Pair creation of bosons on a tree of six sites

The a are boson annihilation operators. Enclose the lowest eigenvalue E₀ of
  (a) H = 7a₁†a₁ + 7a₂†a₂ + 7a₃†a₃ + 7a₄†a₄ + 7a₅†a₅ + 7a₆†a₆ + (2a₁a₂ + 2a₂a₃ + 2a₂a₄ + 2a₄a₅ + 2a₄a₆ + h.c.)
  (b) H = 8a₁†a₁ + 10a₂†a₂ + 8a₃†a₃ + 10a₄†a₄ + 8a₅†a₅ + 8a₆†a₆ + (2a₁a₂ + 2a₂a₃ + 3a₂a₄ + 2a₄a₅ + 2a₄a₆ + h.c.)
  (c) H = 10a₁†a₁ + 9a₂†a₂ + 9a₃†a₃ + 10a₄†a₄ + 5a₅†a₅ + 5a₆†a₆ + (2a₁a₂ + a₂a₃ + a₂a₄ + a₄a₅ + 3a₄a₆ + h.c.)

Bounds are rounded outwards (lower ones down, upper ones up). Percentages come from the rounded numbers as printed.

(a) Write |A|² for A†A, and share each pair term between the squares of its two sites:
  |6a₁ + a₂†|² = 1 + 36a₁†a₁ + a₂†a₂ + (6a₁a₂ + h.c.)
  |a₁† + 6a₂ + a₃† + a₄†|² = 3 + a₁†a₁ + 36a₂†a₂ + a₃†a₃ + a₄†a₄ + (6a₁a₂ + a₃†a₁ + a₄†a₁ + 6a₂a₃ + 6a₂a₄ + a₄†a₃ + h.c.)
  |a₂† + 6a₃|² = 1 + a₂†a₂ + 36a₃†a₃ + (6a₂a₃ + h.c.)
  |a₂† + 6a₄ + a₅† + a₆†|² = 3 + a₂†a₂ + 36a₄†a₄ + a₅†a₅ + a₆†a₆ + (6a₂a₄ + a₅†a₂ + a₆†a₂ + 6a₄a₅ + 6a₄a₆ + a₆†a₅ + h.c.)
  |a₄† + 6a₅|² = 1 + a₄†a₄ + 36a₅†a₅ + (6a₄a₅ + h.c.)
  |a₄† + 6a₆|² = 1 + a₄†a₄ + 36a₆†a₆ + (6a₄a₆ + h.c.)
Subtracting these from H with weights 1/6, 1/6, 1/6, 1/6, 1/6, 1/6 leaves R, where
  6R = −10 + 5a₁†a₁ + 3a₂†a₂ + 5a₃†a₃ + 3a₄†a₄ + 5a₅†a₅ + 5a₆†a₆ − (a₃†a₁ + a₄†a₁ + a₅†a₂ + a₆†a₂ + a₄†a₃ + a₆†a₅ + h.c.).
Its quadratic part is diagonally dominant, hence nonnegative, so E₀ ≥ −5/3 ≥ −1.6667.

For an upper bound, take (8 − a₁†a₂† − a₂†a₃† − a₂†a₄† − a₄†a₅† − a₄†a₆†)|0⟩. With amplitudes v₀ and vᵢⱼ, pair couplings g and frequencies ω, the energy is 2v₀Σ gᵢⱼvᵢⱼ + Σ (ωᵢ + ωⱼ)vᵢⱼ² over the squared norm. So ⟨H⟩ = [16·(−10) + 14 + 14 + 14 + 14 + 14]/69 = −30/23 ≤ −1.3043.

Hence −1.6667 ≤ E₀ ≤ −1.3043, a gap of 28% of the trial energy's depth below the vacuum (at 0). Numerically (uncertified) E₀ ≈ −1.5472, so the upper bound has 67% of the slack.

(b) Take
  |7a₁ + a₂†|² = 1 + 49a₁†a₁ + a₂†a₂ + (7a₁a₂ + h.c.)
  |2a₁† + 18a₂ + 2a₃† + 3a₄†|² = 17 + 4a₁†a₁ + 324a₂†a₂ + 4a₃†a₃ + 9a₄†a₄ + (36a₁a₂ + 4a₃†a₁ + 6a₄†a₁ + 36a₂a₃ + 54a₂a₄ + 6a₄†a₃ + h.c.)
  |a₂† + 7a₃|² = 1 + a₂†a₂ + 49a₃†a₃ + (7a₂a₃ + h.c.)
  |3a₂† + 18a₄ + 2a₅† + 2a₆†|² = 17 + 9a₂†a₂ + 324a₄†a₄ + 4a₅†a₅ + 4a₆†a₆ + (54a₂a₄ + 6a₅†a₂ + 6a₆†a₂ + 36a₄a₅ + 36a₄a₆ + 4a₆†a₅ + h.c.)
  |a₄† + 7a₅|² = 1 + a₄†a₄ + 49a₅†a₅ + (7a₄a₅ + h.c.)
  |a₄† + 7a₆|² = 1 + a₄†a₄ + 49a₆†a₆ + (7a₄a₆ + h.c.)
Subtracting these from H with weights 1/7, 1/36, 1/7, 1/36, 1/7, 1/7 leaves R, where
  252R = −382 + 224a₁†a₁ + 117a₂†a₂ + 224a₃†a₃ + 117a₄†a₄ + 224a₅†a₅ + 224a₆†a₆ − (28a₃†a₁ + 42a₄†a₁ + 42a₅†a₂ + 42a₆†a₂ + 42a₄†a₃ + 28a₆†a₅ + h.c.).
Its quadratic part is diagonally dominant, hence nonnegative, so E₀ ≥ −191/126 ≥ −1.5159.

For an upper bound, take (9 − a₁†a₂† − a₂†a₃† − a₂†a₄† − a₄†a₅† − a₄†a₆†)|0⟩. So ⟨H⟩ = [18·(−11) + 18 + 18 + 20 + 18 + 18]/86 = −53/43 ≤ −1.2325.

Hence −1.5159 ≤ E₀ ≤ −1.2325, a gap of 23% of the trial energy's depth below the vacuum (at 0). Numerically E₀ ≈ −1.4240, so the upper bound has 68% of the slack.

(c) Take
  |9a₁ + a₂†|² = 1 + 81a₁†a₁ + a₂†a₂ + (9a₁a₂ + h.c.)
  |2a₁† + 16a₂ + a₃† + a₄†|² = 6 + 4a₁†a₁ + 256a₂†a₂ + a₃†a₃ + a₄†a₄ + (32a₁a₂ + 2a₃†a₁ + 2a₄†a₁ + 16a₂a₃ + 16a₂a₄ + a₄†a₃ + h.c.)
  |a₂† + 16a₃|² = 1 + a₂†a₂ + 256a₃†a₃ + (16a₂a₃ + h.c.)
  |a₂† + 18a₄ + a₅† + 4a₆†|² = 18 + a₂†a₂ + 324a₄†a₄ + a₅†a₅ + 16a₆†a₆ + (18a₂a₄ + a₅†a₂ + 4a₆†a₂ + 18a₄a₅ + 72a₄a₆ + 4a₆†a₅ + h.c.)
  |a₄† + 8a₅|² = 1 + a₄†a₄ + 64a₅†a₅ + (8a₄a₅ + h.c.)
  |a₄† + 4a₆|² = 1 + a₄†a₄ + 16a₆†a₆ + (4a₄a₆ + h.c.)
Subtracting these from H with weights 1/9, 1/32, 1/32, 1/36, 1/16, 1/4 leaves R, where
  288R = −329 + 252a₁†a₁ + 239a₂†a₂ + 279a₃†a₃ + 189a₄†a₄ + 280a₅†a₅ + 160a₆†a₆ − (18a₃†a₁ + 18a₄†a₁ + 8a₅†a₂ + 32a₆†a₂ + 9a₄†a₃ + 32a₆†a₅ + h.c.).
Its quadratic part is diagonally dominant, hence nonnegative, so E₀ ≥ −329/288 ≥ −1.1424.

For an upper bound, take (16 − 2a₁†a₂† − a₂†a₃† − a₂†a₄† − a₄†a₅† − 3a₄†a₆†)|0⟩. So ⟨H⟩ = [32·(−16) + 19·4 + 18 + 19 + 15 + 15·9]/272 = −249/272 ≤ −0.9154.

Hence −1.1424 ≤ E₀ ≤ −0.9154, a gap of 25% of the trial energy's depth below the vacuum (at 0). Numerically E₀ ≈ −1.0287, so the lower bound has 50% of the slack.